Bazley against Temple for masses 1, 1 and ∞ and charges −2, −1 and 6

In the 3D continuum (ħ = 1), three particles with masses 1, 1 and ∞ and charges −2, −1 and 6 have
H = p₁²/2 + p₂²/2 + 2/r₁₂ − 12/r₁₃ − 6/r₂₃.
E is the bottom of the spectrum, with particle 3 fixed, with no exchange symmetry imposed.

Final and intermediate bounds are rounded outwards (lower ones down, upper ones up). Gaps come from the printed bounds.

1. Bazley's projection. Without 2/r₁₂ the ground state is exp(−12r₁₃ − 6r₂₃), at −72 − 18 = −90, and the next level is 27/2 higher. That alone gives E ≥ −90. The bare ground state has ⟨r₁₂⟩ = 3/24 + 3/12 − (3·12² + 7·12·6 + 3·6²)/(2·18³) = 185/648, so by Cauchy–Schwarz 2/r₁₂ is at least 2/(185/648) times its projector. That lifts this one state and leaves the next level where it is.
E ≥ −90 + min(2/(185/648), 27/2) = −15354/185 ≥ −82.995. It also shows that H's second level is at least −76.5.

2. Unscreened exponents. For ψ = exp(−12r₁₃ − 6r₂₃),
Hψ/ψ = −90 + 2/r₁₂.
1/r₁₃ has mean and standard deviation 12, and 1/r₂₃ has 6, independently. Particle 2's cloud has the potential 1/r − (6 + 1/r)e^(−12r), and ⟨1/r₁₂²⟩ = ∫k dk/((1 + k²/576)(1 + k²/144))².
⟨1/r₁₂⟩ = 12·6·(12² + 3·12·6 + 6²)/18³ ≈ 4.88889
⟨1/r₁₂²⟩ = 2·72²·180/108² − 8·72⁴·ln(12/6)/108³ ≈ 41.7029, so Var(1/r₁₂) ≈ 17.802
⟨1/(r₁₂r₁₃)⟩ = 12²·6·24/18² = 64, so their covariance is about 5.3333
⟨1/(r₁₂r₂₃)⟩ = 6²·12·30/18² = 40, so their covariance is about 10.667
H's mean is −90 + 2·4.88889, between −80.223 and −80.222, so E ≤ −80.222. Its variance, about 4·17.802, is at most 71.21.
Temple's inequality, mean − variance/(second level − mean), gives E ≥ −80.223 − 71.21/(80.222 − 76.5) ≥ −99.356.

3. Screened exponents. For ψ = exp(−12r₁₃ − 4.6r₂₃),
Hψ/ψ = −82.58 − 1.4/r₂₃ + 2/r₁₂.
1/r₁₃ has mean and standard deviation 12, and 1/r₂₃ has 4.6, independently.
⟨1/r₁₂⟩ = 12·4.6·(12² + 3·12·4.6 + 4.6²)/16.6³ ≈ 3.99142
⟨1/r₁₂²⟩ = 2·55.2²·165.16/122.84² − 8·55.2⁴·ln(12/4.6)/122.84³ ≈ 28.2794, so Var(1/r₁₂) ≈ 12.348
⟨1/(r₁₂r₁₃)⟩ = 12²·4.6·21.2/16.6² ≈ 50.9612, so their covariance is about 3.0642
⟨1/(r₁₂r₂₃)⟩ = 4.6²·12·28.6/16.6² ≈ 26.3540, so their covariance is about 7.9935
H's mean is −82.58 − 1.4·4.6 + 2·3.99142, between −81.038 and −81.037, so E ≤ −81.037. Its variance, about (1.4·4.6)² + 4·12.348 − 5.6·7.9935, is at most 46.11.
Temple's inequality gives E ≥ −81.038 − 46.11/(81.037 − 76.5) ≥ −91.202.

Result: −82.995 ≤ E ≤ −81.037. Relative to the trial state's total binding, 81.037, the gaps are 11.1% (no repulsion), 2.4% (Bazley), 22.6% (Temple, unscreened exponents) and 12.5% (Temple, screened exponents). A large basis gives −81.178 (uncertified), 1.817 above the lower bound and 0.141 below the upper. By Eckart's inequality, the ground state's weight in exp(−12r₁₃ − 4.6r₂₃) is at least (81.037 − 76.5)/(82.995 − 76.5) ≥ 0.69.

Second case. Three particles with masses 1, 1 and ∞ and charges −3/4, −1 and 6 have
H = p₁²/2 + p₂²/2 + 3/(4r₁₂) − 9/(2r₁₃) − 6/r₂₃.

1. Bazley's projection. Without 3/(4r₁₂) the ground state is exp(−9r₁₃/2 − 6r₂₃), at −81/8 − 18 = −225/8, and the next level is 243/32 higher. That alone gives E ≥ −28.125. The bare ground state has ⟨r₁₂⟩ = 3/9 + 3/12 − (3·(9/2)² + 7·(9/2)·6 + 3·6²)/(2·(21/2)³) ≤ 0.4289, so by Cauchy–Schwarz 3/(4r₁₂) is at least (3/4)/0.4289 times its projector.
E ≥ −225/8 + min((3/4)/0.4289, 243/32) ≥ −26.377. It also shows that H's second level is at least −20.532.

2. Unscreened exponents. For ψ = exp(−4.5r₁₃ − 6r₂₃),
Hψ/ψ = −28.125 + 3/(4r₁₂).
1/r₁₃ has mean and standard deviation 4.5, and 1/r₂₃ has 6, independently. Particle 2's cloud has the potential 1/r − (6 + 1/r)e^(−12r), and ⟨1/r₁₂²⟩ = ∫k dk/((1 + k²/81)(1 + k²/144))².
⟨1/r₁₂⟩ = 4.5·6·(4.5² + 3·4.5·6 + 6²)/10.5³ ≈ 3.20117
⟨1/r₁₂²⟩ = 2·27²·56.25/15.75² − 8·27⁴·ln(6/4.5)/15.75³ ≈ 17.5605, so Var(1/r₁₂) ≈ 7.3130
⟨1/(r₁₂r₁₃)⟩ = 4.5²·6·16.5/10.5² ≈ 18.1837, so their covariance is about 3.7784
⟨1/(r₁₂r₂₃)⟩ = 6²·4.5·15/10.5² ≈ 22.0408, so their covariance is about 2.8338
H's mean is −28.125 + (3/4)·3.20117, between −25.725 and −25.724, so E ≤ −25.724. Its variance, about (9/16)·7.3130, is at most 4.114.
Temple's inequality, mean − variance/(second level − mean), gives E ≥ −25.725 − 4.114/(25.724 − 20.532) ≥ −26.518.

3. Screened exponents. For ψ = exp(−4.2r₁₃ − 5.8r₂₃),
Hψ/ψ = −25.64 − 0.3/r₁₃ − 0.2/r₂₃ + 3/(4r₁₂).
1/r₁₃ has mean and standard deviation 4.2, and 1/r₂₃ has 5.8, independently.
⟨1/r₁₂⟩ = 4.2·5.8·(4.2² + 3·4.2·5.8 + 5.8²)/10³ ≈ 3.02941
⟨1/r₁₂²⟩ = 2·24.36²·51.28/16² − 8·24.36⁴·ln(5.8/4.2)/16³ ≈ 15.7429, so Var(1/r₁₂) ≈ 6.5656
⟨1/(r₁₂r₁₃)⟩ = 4.2²·5.8·15.8/10² ≈ 16.1653, so their covariance is about 3.4418
⟨1/(r₁₂r₂₃)⟩ = 5.8²·4.2·14.2/10² ≈ 20.0629, so their covariance is about 2.4923
H's mean is −25.64 − 0.3·4.2 − 0.2·5.8 + (3/4)·3.02941, between −25.788 and −25.787, so E ≤ −25.787. Its variance, about (0.3·4.2)² + (0.2·5.8)² + (9/16)·6.5656 − 0.45·3.4418 − 0.3·2.4923, is at most 4.330.
Temple's inequality gives E ≥ −25.788 − 4.330/(25.787 − 20.532) ≥ −26.612.

4. Retuned exponents, aimed at Temple's bound. For ψ = exp(−4.35r₁₃ − 5.94r₂₃),
Hψ/ψ = −27.10305 − 0.15/r₁₃ − 0.06/r₂₃ + 3/(4r₁₂).
1/r₁₃ has mean and standard deviation 4.35, and 1/r₂₃ has 5.94, independently.
⟨1/r₁₂⟩ = 4.35·5.94·(4.35² + 3·4.35·5.94 + 5.94²)/10.29³ ≈ 3.12386
⟨1/r₁₂²⟩ = 2·25.839²·54.2061/16.3611² − 8·25.839⁴·ln(5.94/4.35)/16.3611³ ≈ 16.7341, so Var(1/r₁₂) ≈ 6.9756
⟨1/(r₁₂r₁₃)⟩ = 4.35²·5.94·16.23/10.29² ≈ 17.2287, so their covariance is about 3.6399
⟨1/(r₁₂r₂₃)⟩ = 5.94²·4.35·14.64/10.29² ≈ 21.2213, so their covariance is about 2.6656
H's mean is −27.10305 − 0.15·4.35 − 0.06·5.94 + (3/4)·3.12386, between −25.770 and −25.769, so E ≤ −25.769. Its variance, about (0.15·4.35)² + (0.06·5.94)² + (9/16)·6.9756 − 0.225·3.6399 − 0.09·2.6656, is at most 3.418.
Temple's inequality gives E ≥ −25.770 − 3.418/(25.769 − 20.532) ≥ −26.423.

Result: −26.377 ≤ E ≤ −25.787. Relative to the trial state's total binding, 25.787, the gaps are 9.1% (no repulsion), 2.3% (Bazley), 2.8% (Temple, unscreened exponents), 3.2% (Temple, screened exponents) and 2.5% (Temple, retuned exponents). A large basis gives −25.820 (uncertified). By Eckart's inequality, the ground state's weight in exp(−4.2r₁₃ − 5.8r₂₃) is at least (25.787 − 20.532)/(26.377 − 20.532) ≥ 0.89.

Third case. Three particles with masses 1, 1 and ∞ and charges −3/2, −1 and 6 have
H = p₁²/2 + p₂²/2 + 3/(2r₁₂) − 9/r₁₃ − 6/r₂₃.

1. Bazley's projection. Without 3/(2r₁₂) the ground state is exp(−9r₁₃ − 6r₂₃), at −81/2 − 18 = −117/2, and the next level is 27/2 higher. That alone gives E ≥ −58.5. The bare ground state has ⟨r₁₂⟩ = 3/18 + 3/12 − (3·9² + 7·9·6 + 3·6²)/(2·15³) ≤ 0.3087, so by Cauchy–Schwarz 3/(2r₁₂) is at least (3/2)/0.3087 times its projector.
E ≥ −117/2 + min((3/2)/0.3087, 27/2) ≥ −53.641. It also shows that H's second level is at least −45.

2. Unscreened exponents. For ψ = exp(−9r₁₃ − 6r₂₃),
Hψ/ψ = −58.5 + 3/(2r₁₂).
1/r₁₃ has mean and standard deviation 9, and 1/r₂₃ has 6, independently. Particle 2's cloud has the potential 1/r − (6 + 1/r)e^(−12r), and ⟨1/r₁₂²⟩ = ∫k dk/((1 + k²/324)(1 + k²/144))².
⟨1/r₁₂⟩ = 9·6·(9² + 3·9·6 + 6²)/15³ = 4.464
⟨1/r₁₂²⟩ = 2·54²·117/45² − 8·54⁴·ln(9/6)/45³ ≈ 34.2819, so Var(1/r₁₂) ≈ 14.355
⟨1/(r₁₂r₁₃)⟩ = 9²·6·21/15² = 45.36, so their covariance is about 5.184
⟨1/(r₁₂r₂₃)⟩ = 6²·9·24/15² = 34.56, so their covariance is about 7.776
H's mean is −58.5 + (3/2)·4.464, or −51.804, so E ≤ −51.804. Its variance, about (9/4)·14.355, is at most 32.30.
Temple's inequality, mean − variance/(second level − mean), gives E ≥ −51.804 − 32.30/(51.804 − 45) ≥ −56.552.

3. Screened exponents. For ψ = exp(−8.8r₁₃ − 5.2r₂₃),
Hψ/ψ = −52.24 − 0.2/r₁₃ − 0.8/r₂₃ + 3/(2r₁₂).
1/r₁₃ has mean and standard deviation 8.8, and 1/r₂₃ has 5.2, independently.
⟨1/r₁₂⟩ = 8.8·5.2·(8.8² + 3·8.8·5.2 + 5.2²)/14³ ≈ 4.03168
⟨1/r₁₂²⟩ = 2·45.76²·104.48/50.4² − 8·45.76⁴·ln(8.8/5.2)/50.4³ ≈ 28.1091, so Var(1/r₁₂) ≈ 11.855
⟨1/(r₁₂r₁₃)⟩ = 8.8²·5.2·19.2/14² ≈ 39.4470, so their covariance is about 3.9682
⟨1/(r₁₂r₂₃)⟩ = 5.2²·8.8·22.8/14² ≈ 27.6801, so their covariance is about 6.7154
H's mean is −52.24 − 0.2·8.8 − 0.8·5.2 + (3/2)·4.03168, between −52.113 and −52.112, so E ≤ −52.112. Its variance, about (0.2·8.8)² + (0.8·5.2)² + (9/4)·11.855 − 0.6·3.9682 − 2.4·6.7154, is at most 28.58.
Temple's inequality gives E ≥ −52.113 − 28.58/(52.112 − 45) ≥ −56.132.

4. Retuned exponents, aimed at Temple's bound. For ψ = exp(−8.9r₁₃ − 5.6r₂₃),
Hψ/ψ = −55.285 − 0.1/r₁₃ − 0.4/r₂₃ + 3/(2r₁₂).
1/r₁₃ has mean and standard deviation 8.9, and 1/r₂₃ has 5.6, independently.
⟨1/r₁₂⟩ = 8.9·5.6·(8.9² + 3·8.9·5.6 + 5.6²)/14.5³ ≈ 4.252043
⟨1/r₁₂²⟩ = 2·49.84²·110.57/47.85² − 8·49.84⁴·ln(8.9/5.6)/47.85³ ≈ 31.17685, so Var(1/r₁₂) ≈ 13.097
⟨1/(r₁₂r₁₃)⟩ = 8.9²·5.6·20.1/14.5² ≈ 42.40608, so their covariance is about 4.5629
⟨1/(r₁₂r₂₃)⟩ = 5.6²·8.9·23.4/14.5² ≈ 31.06318, so their covariance is about 7.2517
H's mean is −55.285 − 0.1·8.9 − 0.4·5.6 + (3/2)·4.252043, between −52.037 and −52.036, so E ≤ −52.036. Its variance, about (0.1·8.9)² + (0.4·5.6)² + (9/4)·13.097 − 0.3·4.5629 − 1.2·7.2517, is at most 25.21.
Temple's inequality gives E ≥ −52.037 − 25.21/(52.036 − 45) ≥ −55.621.

Result: −53.641 ≤ E ≤ −52.112. Relative to the trial state's total binding, 52.112, the gaps are 12.3% (no repulsion), 2.9% (Bazley), 8.5% (Temple, unscreened exponents), 7.7% (Temple, screened exponents) and 6.7% (Temple, retuned exponents). A large basis gives −52.222 (uncertified). By Eckart's inequality, the ground state's weight in exp(−8.8r₁₃ − 5.2r₂₃) is at least (52.112 − 45)/(53.641 − 45) ≥ 0.82.